From DQG towards DQG+T1+T2, one inequality at a time: cyclooctatetraene (C₈H₈), (8e, 8o)

The model geometry is D2d, with these bond lengths in Å: C1–C2, C3–C4, C5–C6, C7–C8 1.33; C1–C8, C2–C3, C4–C5, C6–C7 1.47; C1–H1, C2–H2, C3–H3, C4–H4, C5–H5, C6–H6, C7–H7, C8–H8 1.08. Angles: C8–C1–C2 126°, H1–C1–C2 120°. Dihedrals: H1–C1–C2–C3 −176°, C8–C1–C2–C3 0°, C7–C8–C1–C2 about 58°, H8–C8–C1–C2 about −126°. H is the Coulomb Hamiltonian of 8 electrons in the 8 natural orbitals of a ¹A₁ CASSCF/6-31G solution, with 24 inner orbitals (7 a₁, 5 a₂, 6 b₁, 6 b₂) kept full. This finite model is defined by its integrals in double precision, and its lower bounds say nothing about the continuum.

Orbitals (C2v labels; main atomic weights):
1 (a₁): π(C–C); C 2p 98%
2 (b₁): π(C3–C4, C7–C8); C3/C4/C7/C8 2p 96%
3 (b₂): π(C1–C2, C5–C6); C1/C2/C5/C6 2p 96%
4 (a₁): mixed; C 2p 97%
5 (a₂): mixed; C 2p 99%
6 (b₁): π*(C1–C2, C5–C6); C1/C2/C5/C6 2p 95%
7 (b₂): π*(C3–C4, C7–C8); C3/C4/C7/C8 2p 95%
8 (a₂): π*(C–C); C 2p 98%

The determinant Φ with occupations |22220000⟩ lies at −307.4075 hartree. E is H's lowest singlet eigenvalue, in millihartree (mEh) from there, and −E will be called the correlation energy. Starting from the DQG lower bound, how much does each short violated inequality of type T1 or T2 buy?

Energy bounds are rounded outwards (lower ones down, upper ones up). The gaps and percentages that follow come from the printed numbers.

⟨H⟩ is linear in the one- and two-electron density matrices (the moments), so its minimum under conditions that every state obeys is a lower bound, here certified in interval arithmetic. The minimizing moments are called the optimum. With annihilators a, occupations n = a†a and their total N, ⟨B†B⟩ ≥ 0 for any linear combination B of monomials aa (D), a†a† (Q) or a†a (G). For aaa (T1) or a†aa (T2), the three-electron terms cancel in ⟨B†B + BB†⟩ ≥ 0. The moments are spin-invariant, and obey the sum rules ⟨X(N − 8)⟩ = ⟨XS_z⟩ = 0 for X = 1 or a†a.

Full CI (468 ¹A₁ functions) gives a state Ψ with the leading weights |22220000⟩ 0.833, |22111100⟩ 0.016, |21211010⟩ 0.016, |12211001⟩ 0.0094, |12121100⟩ 0.0091, |11221010⟩ 0.0091 and occupations 1.931, 1.909, 1.909, 1.894, 0.120, 0.085, 0.085, 0.067. Ψ proves E ≤ −121.2275 and is numerically exact, so a lower bound's gap to that is its own slack. DQG gives E ≥ −126.15, a gap of 4.1% of the correlation energy, and DQG+T1+T2 gives E ≥ −121.3702 (0.12%, in 1.9 s). Each step below finds a few monomials that expose a violation in the last optimum, imposes the condition on all their combinations (a small block of its matrix), and minimizes again. Progress is given as a share of the way from DQG to DQG+T1+T2. Moments are uncertified, and those of the DQG optimum include the occupations 1.931, 1.905, 1.905, 1.883, 0.128, 0.089, 0.089, 0.070.

Step 1. The optimum violates T2 on orbitals 5 [mixed], 6 [π*(C1–C2, C5–C6)] and 8 [π*(C–C)]. Take B₁ = a†₆↓a₈↑a₅↑ and B₂ = a†₈↓a₆↑a₅↑ (braces are anticommutators).
rounded mean of | Ψ | DQG
{B₁†, B₁} = n₅↑(1−n₆↓)n₈↑ + (1−n₅↑)n₆↓(1−n₈↑) = n₆↓ − n₅↑n₆↓ + n₅↑n₈↑ − n₆↓n₈↑ | 0.020 | 0.010
{B₂†, B₂} = n₅↑n₆↑(1−n₈↓) + (1−n₅↑)(1−n₆↑)n₈↓ | 0.015 | 0.006
{B₁†, B₂} = −[n₅↑ + (1−n₅↑)]a†₈↑a†₈↓a₆↓a₆↑ = −a†₈↑a†₈↓a₆↓a₆↑ | −0.008 | −0.013
In the last column the cross term's size exceeds the Cauchy–Schwarz limit √(0.010×0.006) = 0.008. For B = B₁ + B₂, ⟨B†B + BB†⟩ = 0.010 + 0.006 − 2×0.013 = −0.010, against 0.019 in Ψ. Then E ≥ −126.14, up by 0.01, and 0.2% of the way.

Step 2. The optimum violates T2 on orbitals 1 [π(C–C)], 2 [π(C3–C4, C7–C8)] and 4 [mixed]. Take B₁ = a†₁↓a₄↑a₂↑ and B₂ = a†₂↓a₄↑a₁↑.
rounded mean of | Ψ | after step 1
{B₁†, B₁} = (1−n₁↓)n₂↑n₄↑ + n₁↓(1−n₂↑)(1−n₄↑) = n₁↓ − n₁↓n₂↑ − n₁↓n₄↑ + n₂↑n₄↑ | 0.0162 | 0.0115
{B₂†, B₂} = n₁↑(1−n₂↓)n₄↑ + (1−n₁↑)n₂↓(1−n₄↑) | 0.0228 | 0.0085
{B₁†, B₂} = −[n₄↑ + (1−n₄↑)]a†₂↑a†₂↓a₁↓a₁↑ = −a†₂↑a†₂↓a₁↓a₁↑ | −0.0090 | −0.0129
In the last column the cross term's size exceeds the Cauchy–Schwarz limit √(0.0115×0.0085) = 0.0099. For B = B₁ + B₂, ⟨B†B + BB†⟩ = 0.0115 + 0.0085 − 2×0.0129 = −0.0058, against 0.0210 in Ψ. Then E ≥ −126.13, up by 0.01, and 0.4% of the way.

Step 3. The optimum violates T2 on orbitals 2 [π(C3–C4, C7–C8)], 3 [π(C1–C2, C5–C6)], 5 [mixed], 6 [π*(C1–C2, C5–C6)] and 7 [π*(C3–C4, C7–C8)]. Take B₁ = a†₃↓a₅↑a₂↑, B₂ = a†₇↓a₆↑a₅↑ and B₃ = a†₆↓a₇↑a₅↑.
rounded mean of | Ψ | after step 2
{B₁†, B₁} = n₂↑(1−n₃↓)n₅↑ + (1−n₂↑)n₃↓(1−n₅↑) = n₃↓ − n₂↑n₃↓ + n₂↑n₅↑ − n₃↓n₅↑ | 0.0413 | 0.0253
{B₂†, B₂} = n₅↑n₆↑(1−n₇↓) + (1−n₅↑)(1−n₆↑)n₇↓ | 0.0277 | 0.0131
{B₃†, B₃} = n₅↑(1−n₆↓)n₇↑ + (1−n₅↑)n₆↓(1−n₇↑) | 0.0277 | 0.0126
{B₁†, B₂} = −[n₅↑ + (1−n₅↑)]a†₂↑a†₇↓a₆↑a₃↓ = −a†₂↑a†₇↓a₆↑a₃↓ | 0.0001 | −0.0024
{B₁†, B₃} = −[n₅↑ + (1−n₅↑)]a†₂↑a†₆↓a₇↑a₃↓ = −a†₂↑a†₆↓a₇↑a₃↓ | −0.0066 | −0.0122
{B₂†, B₃} = −[n₅↑ + (1−n₅↑)]a†₆↑a†₆↓a₇↓a₇↑ = −a†₆↑a†₆↓a₇↓a₇↑ | −0.0015 | −0.0135
For B = B₁ + 2B₂ + 2B₃, the last column gives ⟨B†B + BB†⟩ = 0.0253 + 4×0.0131 + 4×0.0126 − 4×0.0024 − 4×0.0122 − 8×0.0135 = −0.0383, against 0.2249 in Ψ. Then E ≥ −126.12, up by 0.01, and 0.6% of the way.

Step 4. The optimum violates T2 on orbitals 5 [mixed], 7 [π*(C3–C4, C7–C8)] and 8 [π*(C–C)]. Take B₁ = a†₇↓a₈↑a₅↑ and B₂ = a†₈↓a₇↑a₅↑.
rounded mean of | Ψ | after step 3
{B₁†, B₁} = n₅↑(1−n₇↓)n₈↑ + (1−n₅↑)n₇↓(1−n₈↑) = n₇↓ − n₅↑n₇↓ + n₅↑n₈↑ − n₇↓n₈↑ | 0.0200 | 0.0096
{B₂†, B₂} = n₅↑n₇↑(1−n₈↓) + (1−n₅↑)(1−n₇↑)n₈↓ | 0.0150 | 0.0069
{B₁†, B₂} = −[n₅↑ + (1−n₅↑)]a†₈↑a†₈↓a₇↓a₇↑ = −a†₈↑a†₈↓a₇↓a₇↑ | −0.0080 | −0.0119
In the last column the cross term's size exceeds the Cauchy–Schwarz limit √(0.0096×0.0069) = 0.0081. For B = B₁ + B₂, ⟨B†B + BB†⟩ = 0.0096 + 0.0069 − 2×0.0119 = −0.0073, against 0.0190 in Ψ. Then E ≥ −126.11, up by 0.01, and 0.8% of the way.

Step 5. The optimum violates T1 on orbitals 3 [π(C1–C2, C5–C6)], 5 [mixed], 6 [π*(C1–C2, C5–C6)] and 8 [π*(C–C)]. Take B₁ = a₈↑a₆↑a₃↑ and B₂ = a₆↑a₅↑a₃↑.
rounded mean of | Ψ | after step 4
{B₁†, B₁} = n₃↑n₆↑n₈↑ + (1−n₃↑)(1−n₆↑)(1−n₈↑) = 1 − n₃↑ − n₆↑ − n₈↑ + n₃↑n₆↑ + n₃↑n₈↑ + n₆↑n₈↑ | 0.0160 | 0.0148
{B₂†, B₂} = n₃↑n₅↑n₆↑ + (1−n₃↑)(1−n₅↑)(1−n₆↑) | 0.0086 | 0.0013
{B₁†, B₂} = −[n₃↑n₆↑ − (1−n₃↑)(1−n₆↑)]a†₈↑a₅↑ = (1 − n₃↑ − n₆↑)a†₈↑a₅↑ | 0.0112 | 0.0076
In the last column the cross term's size exceeds the Cauchy–Schwarz limit √(0.0148×0.0013) = 0.0044. For B = B₁ − 2B₂, ⟨B†B + BB†⟩ = 0.0148 + 4×0.0013 − 4×0.0076 = −0.0104, against 0.0056 in Ψ. Then E ≥ −126.09, up by 0.02, and 1.3% of the way.

Step 6. The optimum violates T1 on orbitals 2 [π(C3–C4, C7–C8)], 5 [mixed], 7 [π*(C3–C4, C7–C8)] and 8 [π*(C–C)]. Take B₁ = a₈↑a₇↑a₂↑ and B₂ = a₇↑a₅↑a₂↑.
rounded mean of | Ψ | after step 5
{B₁†, B₁} = n₂↑n₇↑n₈↑ + (1−n₂↑)(1−n₇↑)(1−n₈↑) = 1 − n₂↑ − n₇↑ − n₈↑ + n₂↑n₇↑ + n₂↑n₈↑ + n₇↑n₈↑ | 0.0160 | 0.0155
{B₂†, B₂} = n₂↑n₅↑n₇↑ + (1−n₂↑)(1−n₅↑)(1−n₇↑) | 0.0086 | 0.0012
{B₁†, B₂} = −[n₂↑n₇↑ − (1−n₂↑)(1−n₇↑)]a†₈↑a₅↑ = (1 − n₂↑ − n₇↑)a†₈↑a₅↑ | −0.0112 | −0.0078
In the last column the cross term's size exceeds the Cauchy–Schwarz limit √(0.0155×0.0012) = 0.0043. For B = B₁ + 2B₂, ⟨B†B + BB†⟩ = 0.0155 + 4×0.0012 − 4×0.0078 = −0.0109, against 0.0056 in Ψ. Then E ≥ −126.07, up by 0.02, and 1.7% of the way.

Step 7. The optimum violates T1 on orbitals 2 [π(C3–C4, C7–C8)], 3 [π(C1–C2, C5–C6)], 5 [mixed], 6 [π*(C1–C2, C5–C6)] and 7 [π*(C3–C4, C7–C8)]. Take B₁ = a₇↓a₅↑a₃↑, B₂ = a₆↓a₅↑a₂↑, B₃ = a₆↑a₅↑a₂↓ and B₄ = a₇↑a₅↑a₃↓.
rounded mean of | Ψ | after step 6
{B₁†, B₁} = n₃↑n₅↑n₇↓ + (1−n₃↑)(1−n₅↑)(1−n₇↓) = 1 − n₃↑ − n₅↑ − n₇↓ + n₃↑n₅↑ + n₃↑n₇↓ + n₅↑n₇↓ | 0.0408 | 0.0250
{B₂†, B₂} = n₂↑n₅↑n₆↓ + (1−n₂↑)(1−n₅↑)(1−n₆↓) | 0.0408 | 0.0246
{B₃†, B₃} = n₂↓n₅↑n₆↑ + (1−n₂↓)(1−n₅↑)(1−n₆↑) | 0.0300 | 0.0170
{B₄†, B₄} = n₃↓n₅↑n₇↑ + (1−n₃↓)(1−n₅↑)(1−n₇↑) | 0.0300 | 0.0168
{B₁†, B₂} = [n₅↑ + (1−n₅↑)]a†₃↑a†₇↓a₆↓a₂↑ = a†₃↑a†₇↓a₆↓a₂↑ | −0.0059 | −0.0152
{B₁†, B₃} = [n₅↑ + (1−n₅↑)]a†₃↑a†₇↓a₆↑a₂↓ = a†₃↑a†₇↓a₆↑a₂↓ | 0.0066 | 0.0111
{B₁†, B₄} = [n₅↑ + (1−n₅↑)]a†₃↑a†₇↓a₇↑a₃↓ = a†₃↑a†₇↓a₇↑a₃↓ | −0.0005 | 0.0006
{B₂†, B₃} = [n₅↑ + (1−n₅↑)]a†₂↑a†₆↓a₆↑a₂↓ = a†₂↑a†₆↓a₆↑a₂↓ | −0.0005 | 0.0009
{B₂†, B₄} = [n₅↑ + (1−n₅↑)]a†₂↑a†₆↓a₇↑a₃↓ = a†₂↑a†₆↓a₇↑a₃↓ | 0.0066 | 0.0111
{B₃†, B₄} = [n₅↑ + (1−n₅↑)]a†₂↓a†₆↑a₇↑a₃↓ = a†₂↓a†₆↑a₇↑a₃↓ | −0.0059 | −0.0152
For B = B₁ + B₂ − B₃ − B₄, the last column gives ⟨B†B + BB†⟩ = 0.0250 + 0.0246 + 0.0170 + 0.0168 − 2×0.0152 − 2×0.0111 − 2×0.0006 − 2×0.0009 − 2×0.0111 − 2×0.0152 = −0.0248, against 0.0936 in Ψ. Then E ≥ −126.04, up by 0.03, and 2.3% of the way.

Step 8. The optimum violates T1 on orbitals 1 [π(C–C)], 2 [π(C3–C4, C7–C8)], 4, 5 [mixed], 7 [π*(C3–C4, C7–C8)] and 8 [π*(C–C)]. Take B₁ = a₅↓a₂↑a₁↑, B₂ = a₈↓a₄↑a₂↑ and B₃ = a₇↓a₄↑a₁↑.
rounded mean of | Ψ | after step 7
{B₁†, B₁} = n₁↑n₂↑n₅↓ + (1−n₁↑)(1−n₂↑)(1−n₅↓) = 1 − n₁↑ − n₂↑ − n₅↓ + n₁↑n₂↑ + n₁↑n₅↓ + n₂↑n₅↓ | 0.0343 | 0.0368
{B₂†, B₂} = n₂↑n₄↑n₈↓ + (1−n₂↑)(1−n₄↑)(1−n₈↓) | 0.0175 | 0.0185
{B₃†, B₃} = n₁↑n₄↑n₇↓ + (1−n₁↑)(1−n₄↑)(1−n₇↓) | 0.0216 | 0.0104
{B₁†, B₂} = −[n₂↑ + (1−n₂↑)]a†₁↑a†₅↓a₈↓a₄↑ = −a†₁↑a†₅↓a₈↓a₄↑ | 0.0125 | 0.0118
{B₁†, B₃} = [n₁↑ + (1−n₁↑)]a†₂↑a†₅↓a₇↓a₄↑ = a†₂↑a†₅↓a₇↓a₄↑ | −0.0158 | −0.0199
{B₂†, B₃} = [n₄↑ + (1−n₄↑)]a†₂↑a†₈↓a₇↓a₁↑ = a†₂↑a†₈↓a₇↓a₁↑ | −0.0105 | −0.0146
For B = B₁ + B₂ + 2B₃, the last column gives ⟨B†B + BB†⟩ = 0.0368 + 0.0185 + 4×0.0104 + 2×0.0118 − 4×0.0199 − 4×0.0146 = −0.0175, against 0.0580 in Ψ. Then E ≥ −126.03, up by 0.01, and 2.5% of the way.

Some later steps, taken in the same way:
step | type | the block's lowest eigenvalue | E ≥ | of the way | gap over −E
10 | T1 | −0.0015 | −125.99 | 3.3% | 3.9%
15 | T2 | −0.0047 | −125.93 | 4.6% | 3.9%
20 | T2 | −0.0017 | −125.90 | 5.2% | 3.9%
30 | T2 | −0.0014 | −125.80 | 7.3% | 3.8%
40 | T1 | −0.0014 | −125.66 | 10% | 3.7%

At step 10, withdrawing the block of step 1, 2, 3, 4, 5, 6, 7 or 8 would cost 0.01, under 0.01, 0.01, 0.01, 0.02, 0.02, 0.04 or 0.01 mEh. After step 40, the whole matrices still have an eigenvalue of −0.0084 in T1 and −0.015 in T2.